Gap of a valence-bond solid of spins 3/2 and 2

An infinite chain repeats the sites A, B, C, D, E, F, of spins 3/2, 3/2, 2, 2, 2, 2. H = Σhᵢ has P(3) on AB, P(5/2) + 2P(7/2) on BC, P(3) + 2P(4) on CD, P(3) + 2P(4) on DE, P(3) + 2P(4) on EF and P(5/2) + 2P(7/2) on FA, where P(J) projects two neighbours on total spin J. Bound the bulk gap Δ.

All bounds are rounded outwards (lower ones down, upper ones up). The percentage width comes from the printed bounds, as does the percentage after “at least”, which is rounded down.

The ground state Ω has n = 1, 2, 2, 2, 2, 2 spin-½ singlets on AB, BC, CD, DE, EF, FA, which caps J at 2, 3/2, 2, 2, 2, 3/2, and is unique by the AKLT argument. With x = Sᵢ·Sᵢ₊₁:
AB: J = 0, 1, 2, 3 has x = −15/4, −11/4, −3/4, 9/4, so h = (4x + 15)(4x + 11)(4x + 3)/5760
BC, FA: J = 1/2, 3/2, 5/2, 7/2 has x = −9/2, −3, −1/2, 3, so h = −(2x + 9)(x + 3)(5x − 29)/630
CD, DE, EF: J = 0, 1, 2, 3, 4 has x = −6, −5, −3, 0, 4, so h = −(x + 6)(x + 5)(x + 3)(5x − 28)/2520

Upper bounds. The single mode ΣuᵢSᵢᶻΩ is orthogonal to Ω. Sᵢᶻ raises a bond's total spin J by at most 1, so the bond costs K|uᵢ − uᵢ₊₁|², with K the product of the top J's probability, the mean squared matrix element and the first penalty. Correlations are ⟨SᵢᶻSⱼᶻ⟩ = (Sᵢ+1)(Sⱼ+1)/3 times −n/(n+2) for each bond between.
bond | J: probability | squared element | K | −n/(n+2)
AB | 0: 1/6, 1: 5/12, 2: 5/12 | 2 → 3: 7/20 | 7/48 | −1/3
BC | 1/2: 1/2, 3/2: 1/2 | 3/2 → 5/2: 7/10 | 7/20 | −1/2
CD | 0: 1/5, 1: 9/20, 2: 7/20 | 2 → 3: 4/5 | 7/25 | −1/2
DE | 0: 1/5, 1: 9/20, 2: 7/20 | 2 → 3: 4/5 | 7/25 | −1/2
EF | 0: 1/5, 1: 9/20, 2: 7/20 | 2 → 3: 4/5 | 7/25 | −1/2
FA | 1/2: 1/2, 3/2: 1/2 | 3/2 → 5/2: 7/10 | 7/20 | −1/2
For uᵢ = (−1)ⁱ a cell has energy 2023/300 and squared norm 2239/57, so Δ ≤ 0.172. Multiplying uᵢ by 2, 2, 2, 3, 3, 2 on A, B, C, D, E, F changes these to 2821/75 and 63656/285, so Δ ≤ 0.169. Optimizing a plane wave that alters Ω's matrix-product tensors on 1, 2, 3 sites (31, 135, 547 parameters, 2 s) gives Δ ≤ 0.168, 0.1374, 0.1355 at a phase per cell of 0. On 2 sites, waves with Sᶻ = 0, 1, 2 give 0.1374, 0.1374, 0.381.

On three sites the penalized spins of the two bonds overlap by 6j symbols. The lowest sectors of h₁ + h₂ with several states in which both bonds can be penalized:
sites | total spin | bond spins | overlaps | least nonzero level
ABC | 1 | 3 × 5/2 | [[√2/10]] | 50E² − 100E + 49 = 0, E = (10 − √2)/10
ABC | 2 | 3 × 5/2,7/2 | [[3√21/35,√7/35]] | 175E³ − 700E² + 846E − 294 = 0, E = 0.6031
ABC | 3 | 3 × 5/2,7/2 | [[9√7/35,√70/35]] | 175E³ − 700E² + 774E − 168 = 0, E = 0.2855
BCD | 3/2 | 5/2,7/2 × 3 | [[3√21/35], [√7/35]] | 175E³ − 700E² + 846E − 294 = 0, E = 0.6031
BCD | 5/2 | 5/2,7/2 × 3,4 | [[13√14/70,3√30/70], [3√42/70,√10/70]] | 12250E⁴ − 73500E³ + 149995E² − 113420E + 18816 = 0, E = 0.2265
BCD | 7/2 | 5/2,7/2 × 3,4 | [[2√105/35,4/7], [√70/14,√6/14]] | 245E³ − 1470E² + 2736E − 1539 = 0, E = 1.057
CDE | 1 | 3 × 3 | [[1/5]] | 4/5
CDE | 2 | 3,4 × 3,4 | [[1/2,3√7/70], [3√7/70,1/70]] | (350E² − 865E + 336)(350E² − 1235E + 1056) = 0, E = 0.4827
CDE | 3 | 3,4 × 3,4 | [[7/10,√21/14], [√21/14,1/14]] | (70E² − 151E + 24)(70E² − 269E + 240) = 0, E = 0.1728
FAB has the same least levels as ABC.
EFA has the same least levels as BCD.
DEF has the same least levels as CDE.
Over all sectors, listed or not, the nonzero levels are at least 0.2855 on ABC and FAB; 0.2264 on BCD and EFA; 0.1727 on CDE and DEF. As H² ≥ Σ(hᵢ + hᵢ₊₁)² − Σhᵢ², and h² is at most its largest weight times h, H² ≥ γH holds with γ, set by DE, equal to 0.1727 + 0.1727 − 2, which is not positive.

Lower bounds. Let εₘ be the least nonzero level of m consecutive terms with open ends. Terms more than 1 apart commute, so their products are ≥ 0, and ‖h‖ ≤ 2. Squaring the block and adding its translates, as Knabe did, then gives Δ ≥ (mεₘ − 2)/(m − 1), which no length below makes positive. More flexibly, a semidefinite program makes Σᵢⱼhᵢhⱼ/(m − |i − j|) − γΣhᵢ/m + Y⊗1 − 1⊗Y ≥ 0 on the block, where Y acts on the excited states of m − 1 terms, within each total spin. Over all translates Y cancels and only distant products are missing, so H² ≥ γH and Δ ≥ γ.
m | largest matrix | εₘ ≥ | its total spin and sites | unknowns in Y | γ | seconds
2 | 5 | 0.1727 | 3, CDE | 11 | fails (≈ −0.61) | 0.09
3 | 17 | 0.1604 | 2, CDEF | 158 | 0.0253 | 0.4
4 | 60 | 0.1521 | 5/2, BCDEF | 2289 | 0.1274 | 5
5 | 216 | 0.1542 | 1, BCDEFA | – | not run | 1

What mattered at m = 3. Each version of that inequality is limited by a worst block state (uncertified), whose products at distance 0, 1, … add up to about the best γ, in units of its energy. With Y = 0 it has 23, 54, 23% of its energy on successive terms, whereas Y forces equal shares, on average over where the block starts.
version | % of its energy in the leading parts of h | products by distance | γ
Y = 0 | DE(3): 47.2, CD(3): 22.4, EF(3): 22.4, DE(4): 7.0, the rest: 1.0 | 1.080, −1.410, 0.158 | none
no products beyond distance 1 | CD(3): 17, EF(3): 17, DE(3): 15, BC(5/2): 15, the rest: 36 | 1.062, −1.420 | none
full | DE(3): 22, CD(3): 20, EF(3): 20, BC(5/2): 12, the rest: 26 | 1.0295, −1.0915, 0.0873 | 0.0253

So 0.1274 ≤ Δ ≤ 0.1355, a width of 6.0% of the upper bound. The bound from the best explicit u above is too high by at least 24%.